Classical Heisenberg spins on the spinel cation lattice, with J₁, J₂, J₄, J₅ and J₅′

The infinite spinel cation lattice has sites (1,1,−3), (3,−1,−1) of type A and (0,0,0), (2,2,0), (2,0,2), (0,2,2) of type B, repeated with periods (4,4,0), (4,0,4) and (0,4,4), with metric R² = x² + y² + z². Each site has a classical unit vector S in three dimensions, and H = Σ J Sᵢ·Sⱼ, counting each pair once, with couplings labelled by symmetry class.

class | R² | example | pairs per site
1 | 8 | (0,0,0) to (2,2,0), B–B | 2
2 | 11 | (−3,1,1) to (0,0,0), A–B | 4
4 | 24 | (0,0,0) to (4,−2,2), B–B | 4
5 | 27 | (5,1,1) to (0,0,0), A–B | 4
5′ | 27 | (3,3,3) to (0,0,0), A–B, Δz = ±3 | 4/3

Bound the ground-state energy per site, E₀, for (J₁, J₂, J₄, J₅, J₅′) = (3, 1, −1, 1, −1), (12, 3, 6, 6, −1), (10, 1, 2, −6, −1) and (12, −10, 4, 3, 3).

Decimal bounds are rounded outwards (lower ones down, upper ones up). Gaps come from the printed bounds.

The Luttinger–Tisza method relaxes |S| = 1 on every site to ⟨|S|²⟩ = 1 on average. The energy is then a quadratic form in Fourier modes, so E₀ ≥ min λ(k), where λ is the lowest eigenvalue of Λ = ½ Σ J e^(ik·r), summed over the separations r from one sublattice to another. Here k·r = ux + vy + wz, and the sublattices are those of (1,1,−3), (3,−1,−1), (0,0,0), (0,2,2), (2,0,2) and (2,2,0). The entries of Λ are too long to list.

Symmetric points of the zone, with some exact eigenvalues, are:
k₁ = (0°, 0°, 0°): −J₁ − 2J₄ (×3), 0, and two more
k₂ = (45°, 0°, 0°): 2J₄ − J₁ (×2), and four more
k₃ = (45°, 22.5°, 0°): J₁ − 2J₄ (×2), and four more
k₄ = (22.5°, 22.5°, 22.5°): −J₁ (×2), and four more

For (3, 1, −1, 1, −1), in terms of each class's mean C = ⟨Sᵢ·Sⱼ⟩, the energy per site is E = 6C₁ + 4C₂ − 4C₄ + 4C₅ − (4/3)C₅′ ≥ −58/3. A squared sum of the spins a, b, c, … of a cluster is never negative, and averaging it over the cluster's symmetry images constrains these means. Brackets give the classes of its pairs. Elaborate squares can do better than simple ones, but are listed only where they match the best bound from λ.
On the 5-site cluster a (0,0,0), b (2,2,0), c (−3,1,1), d (2,0,2), e (0,2,2) [ab, ad, ae, bd, be, de in class 1; ac, ce in 2; bc, cd in 5], L₁ = ⟨|a + b + c + d + e|²⟩ = 5 + 12C₁ + 4C₂ + 4C₅ ≥ 0.
On the tetrahedron a (3,−1,−1), b (0,0,0), c (2,2,0), d (2,0,2) [bc, bd, cd in 1; ab, ac, ad in 2], L₂ = ⟨|2a + b + c + d|²⟩ = 7 + 6C₁ + 12C₂ ≥ 0.
On a (0,−2,−2), b (6,−2,0), c (0,0,0), d (2,2,0), e (4,−2,2), f (2,0,2) [ac, be, cd, cf, df, ef in 1; ad, af, bf, ce, de in 4; ae, bd in a further class 6′, with R² = 32; ab, bc in a further class 7, with R² = 40], ⟨|c + d + f − a − b − e|²⟩ = 6 + 4C₁ − 10C₄, so L₃ = 3 + 2C₁ − 5C₄ ≥ 0.
On the sites of L₁, ⟨|a + b + 2c + d + e|²⟩ = 8 + 12C₁ + 8C₂ + 8C₅, so L₄ = 2 + 3C₁ + 2C₂ + 2C₅ ≥ 0.
On a (0,−2,−2), b (0,0,0), c (2,2,0), d (−3,1,1), e (2,0,2) [ab, bc, be, ce in 1; bd in 2; ac, ae in 4; cd, de in 5; ad in 5′], L₅ = ⟨|b + c + d + e − a|²⟩ = 5 + 4C₁ + 2C₂ − 4C₄ + 4C₅ − 2C₅′ ≥ 0. So E + 94/15 = (1/45)L₁ + (1/9)L₂ + (4/15)L₃ + (28/45)L₄ + (2/3)L₅ ≥ 0.
In floating point, λ = −5.7284, −5, −5.1926, −3 at the symmetric points. The least found is −5.7284, at k₁. A grid of N steps along each reciprocal period misses at most B(2π/N)²/8, where B sums bounds on Λ's second derivatives in those phases. With B = 1413/64, the grids N = 8, 64, 8192 (refined only where needed, in interval arithmetic) each have the least λ = −5.72842, and so prove E₀ ≥ −7.5, −5.756, −5.7285, in 2 s. The eigenvector at (0°, 0°, 0°) would need |S|² in about the ratio 1 : 1 : 0.33 : 0.33 : 0.33 : 0.33 on the sublattices.
Lyons and Kaplan fix ⟨|S|²⟩ on each type of site, so a shift of Λ’s diagonal that sums to zero costs unit spins nothing. Adding 9/50 on A and −9/100 on B lifts the least λ to −5.6566, at k₁. With B = 1413/64, the grid N = 8192 has the least λ = −5.6566, and so proves E₀ ≥ −5.6567, in 7 s. The eigenvector at (0°, 0°, 0°) would need |S|² = (1.78, 1.78, 0.61, 0.61, 0.61, 0.61) on the sublattices.
Collinear spins at azimuth k·r + φ on the site at r (one φ for each sublattice), with k = (0°, 0°, 0°), φ = (0°, 0°, 180°, 180°, 180°, 180°), all at polar angle 90° (as whenever none is given), have C = (1, −1, 1, −1, −1) and E = −14/3. Noncoplanar spins with k = (0°, −22.5°, −45°), φ = (0°, 0°, 157.5°, −157.5°, 67.5°, −67.5°) and polar angles (0°, 14.8°, 127°, 127°, 127°, 127°) have C = (0.14958, −0.62583, 0.57479, −0.55783, −0.48983) and E ≤ −5.4832. Noncoplanar spins, optimized in the 24-site cell with periods (8,0,0), (0,8,0), (4,4,8) (directions not listed), have C = (0.14986, −0.62638, 0.57493, −0.55692, −0.48745) and E ≤ −5.4838. So −5.6567 ≤ E₀ ≤ −5.4838. Relative to the size of the upper bound, the gaps were 253% (bonds), 14% (squares), 4.5% (Luttinger–Tisza) and 3.2% (Lyons–Kaplan).

For (12, 3, 6, 6, −1), E = 24C₁ + 12C₂ + 24C₄ + 24C₅ − (4/3)C₅′ ≥ −256/3.
On the tetrahedron a (0,0,0), b (2,2,0), c (−3,1,1), d (−2,4,2) [ab in 1; ac, cd in 2; ad, bd in 4; bc in 5], ⟨|a + b + c + d|²⟩ = 4 + 2C₁ + 4C₂ + 4C₄ + 2C₅, so L₆ = 2 + C₁ + 2C₂ + 2C₄ + C₅ ≥ 0.
On (−4,2,−2), (0,0,0), (−2,4,2) [all pairs in class 4], ⟨|a + b + c|²⟩ = 3 + 6C₄, so L₇ = 1 + 2C₄ ≥ 0.
On (0,0,0), (5,1,1), (0,2,2) [ac in 1; ab, bc in 5], L₈ = ⟨|a + b + c|²⟩ = 3 + 2C₁ + 4C₅ ≥ 0.
On the tetrahedron a (2,4,−2), b (0,0,0), c (5,1,1), d (0,2,2) [bd in 1; ab, ad in 4; bc, cd in 5; ac in 5′], L₉ = ⟨|b + 2c + d − a|²⟩ = 7 + 2C₁ − 4C₄ + 8C₅ − 4C₅′ ≥ 0. So E + 307/9 = (29/27)L₁ + (104/27)L₆ + (238/27)L₇ + (89/27)L₈ + (1/3)L₉ ≥ 0.
Here λ = −24, −10, −2, −12 at the symmetric points. The least found is −29.8501, at k = (19.5°, 0°, 0°). With B = 1593/16, the grids N = 8, 64, 8192 have the least λ = −29.5282, −29.8492, −29.85008, and so prove E₀ ≥ −37.3, −29.97, −29.8501, in 3 s. The eigenvector there would need |S|² in about the ratio 0.47 : 0.47 : 1 : 1 : 1 : 1 on the sublattices.
Adding −138/17 on A and 69/17 on B lifts the least λ to −28.9093, at k = (20.4°, 0°, 0°). With B = 1593/16, the grid N = 8192 has the least λ = −28.9093, and so proves E₀ ≥ −28.9094, in 4 s.
Coplanar spins with k = (20.4°, 0°, 0°), φ = (0°, 180°, −90°, −90°, 90°, 90°) have C = (−0.17133, 0.05972, −0.45597, −0.55843, 0.87631) and E ≤ −28.9092. So −28.9094 ≤ E₀ ≤ −28.9092. The gaps were 195% (bonds), 18% (squares), 3.3% (Luttinger–Tisza) and 0.00069% (Lyons–Kaplan, all from the grid and rounding).

For (10, 1, 2, −6, −1), E = 20C₁ + 4C₂ + 8C₄ − 24C₅ − (4/3)C₅′ ≥ −172/3.
On the tetrahedron a (−2,−2,0), b (0,0,0), c (2,0,2), d (0,2,2) [ab, bc, bd, cd in 1; ac, ad in 4], ⟨|a + b + c + d|²⟩ = 4 + 8C₁ + 4C₄, so L₁₀ = 1 + 2C₁ + C₄ ≥ 0.
On a (0,−2,−2), b (3,−1,−1), c (0,0,0), d (2,2,0), e (2,0,2) [ac, cd, ce, de in 1; ab, bc, bd, be in 2; ad, ae in 4], L₁₁ = ⟨|a + b + c + d + e|²⟩ = 5 + 8C₁ + 8C₂ + 4C₄ ≥ 0.
On the sites of L₈, L₁₂ = ⟨|a − b + c|²⟩ = 3 + 2C₁ − 4C₅ ≥ 0.
On the sites of L₉, ⟨|a + b − c + d|²⟩ = 4 + 2C₁ + 4C₄ − 4C₅ − 2C₅′, so L₁₃ = 2 + C₁ + 2C₄ − 2C₅ − C₅′ ≥ 0. So E + 143/6 = (2/3)L₇ + 2L₁₀ + (1/2)L₁₁ + (16/3)L₁₂ + (4/3)L₁₃ ≥ 0.
Here λ = −14, −6, −11.5440, −15.5563 at the symmetric points. The least found is −20.8513, at k = (12.2°, 12.2°, 12.2°). With B = 2457/32, the grids N = 8, 64, 8192 have the least λ = −20.7684, −20.8447, −20.85128, and so prove E₀ ≥ −26.7, −20.938, −20.8513, in 6 s. The eigenvector there would need |S|² in about the ratio 0.43 : 0.43 : 1 : 0.13 : 0.13 : 0.13 on the sublattices.
Adding 113/50 on A and −113/100 on B lifts the least λ to −20.7638, at k = (11.9°, 11.9°, 11.9°). With B = 2457/32, the grid N = 8192 has the least λ = −20.7638, and so proves E₀ ≥ −20.7639, in 7 s. The eigenvector there would need |S|² = (1.000, 1.000, 2.908, 0.364, 0.364, 0.364) on the sublattices.
Coplanar spins with k = (0°, 0°, 18.2°), φ = (0°, 180°, 90°, −90°, −90°, 90°) have C = (−0.203263, −0.063486, −0.438027, 0.541506, −0.815128) and E ≤ −19.7327. So −20.7639 ≤ E₀ ≤ −19.7327. The gaps were 191% (bonds), 21% (squares), 5.7% (Luttinger–Tisza) and 5.2% (Lyons–Kaplan).

For (12, −10, 4, 3, 3), E = 24C₁ − 40C₂ + 16C₄ + 12C₅ + 4C₅′ ≥ −96.
On the sites of L₉, ⟨|a + b + c + d|²⟩ = 4 + 2C₁ + 4C₄ + 4C₅ + 2C₅′, so L₁₄ = 2 + C₁ + 2C₄ + 2C₅ + C₅′ ≥ 0.
On the tetrahedron a (0,0,0), b (2,2,0), c (−3,1,1), d (2,0,2) [ab, ad, bd in 1; ac in 2; bc, cd in 5], L₁₅ = ⟨|b + 2c + d − a|²⟩ = 7 − 2C₁ − 4C₂ + 8C₅ ≥ 0.
On the sites of L₉, L₁₆ = ⟨|a + b + 2c + d|²⟩ = 7 + 2C₁ + 4C₄ + 8C₅ + 4C₅′ ≥ 0.
On the sites of L₁₁, ⟨|a − 2b + c + d + e|²⟩ = 8 + 8C₁ − 16C₂ + 4C₄, so L₁₇ = 2 + 2C₁ − 4C₂ + C₄ ≥ 0. So E + 152/5 = (11/15)L₈ + (32/15)L₁₄ + (2/15)L₁₅ + (7/15)L₁₆ + (148/15)L₁₇ ≥ 0.
Here λ = −20, −8.1980, −18.1245, −29.6985 at the symmetric points. The least found is −29.6985, at k₄. With B = 2511/32, the grids N = 8, 64, 8192 each have the least λ = −29.69848, and so prove E₀ ≥ −35.8, −29.794, −29.6985, in 3 s. The eigenvector at (22.5°, 22.5°, 22.5°) would need |S|² = (3/2, 3/2, 3, 0, 0, 0) on the sublattices.
Adding 14 on A and −7 on B lifts the least λ to −28, at k₄. With B = 2511/32, the grid N = 8192 has the least λ = −28, and so proves E₀ ≥ −28.0001, in 4 s. The eigenvector at (22.5°, 22.5°, 22.5°) would need |S|² = (1, 1, 4, 0, 0, 0) on the sublattices.
Coplanar spins with k = (20.3°, 31°, 20.3°), φ = (0°, −49.9°, −25°, −79.4°, 155°, 29.5°) have C = (−0.3022, 0.2644, 0.1319, −0.2677, −0.5304) and E ≤ −21.0524. Noncoplanar spins with k = (19.1°, 31.9°, 19.1°), φ = (0°, −58.7°, −29.3°, −29.3°, 150.7°, −29.3°) and polar angles (90°, 90°, 90°, 156.2°, 90°, 23.8°) have C = (−0.3009, 0.2681, −0.0066, −0.2616, −0.5323) and E ≤ −23.3196. Noncoplanar spins, optimized in the 24-site cell with periods (4,0,4), (4,8,−4), (−4,8,4) (directions not listed), have C = (−1/6, 0.353553, −1/6, −0.353553, −0.353553) and E ≤ −26.4656. So −28.0001 ≤ E₀ ≤ −26.4656. The gaps were 263% (bonds), 15% (squares), 12% (Luttinger–Tisza) and 5.8% (Lyons–Kaplan).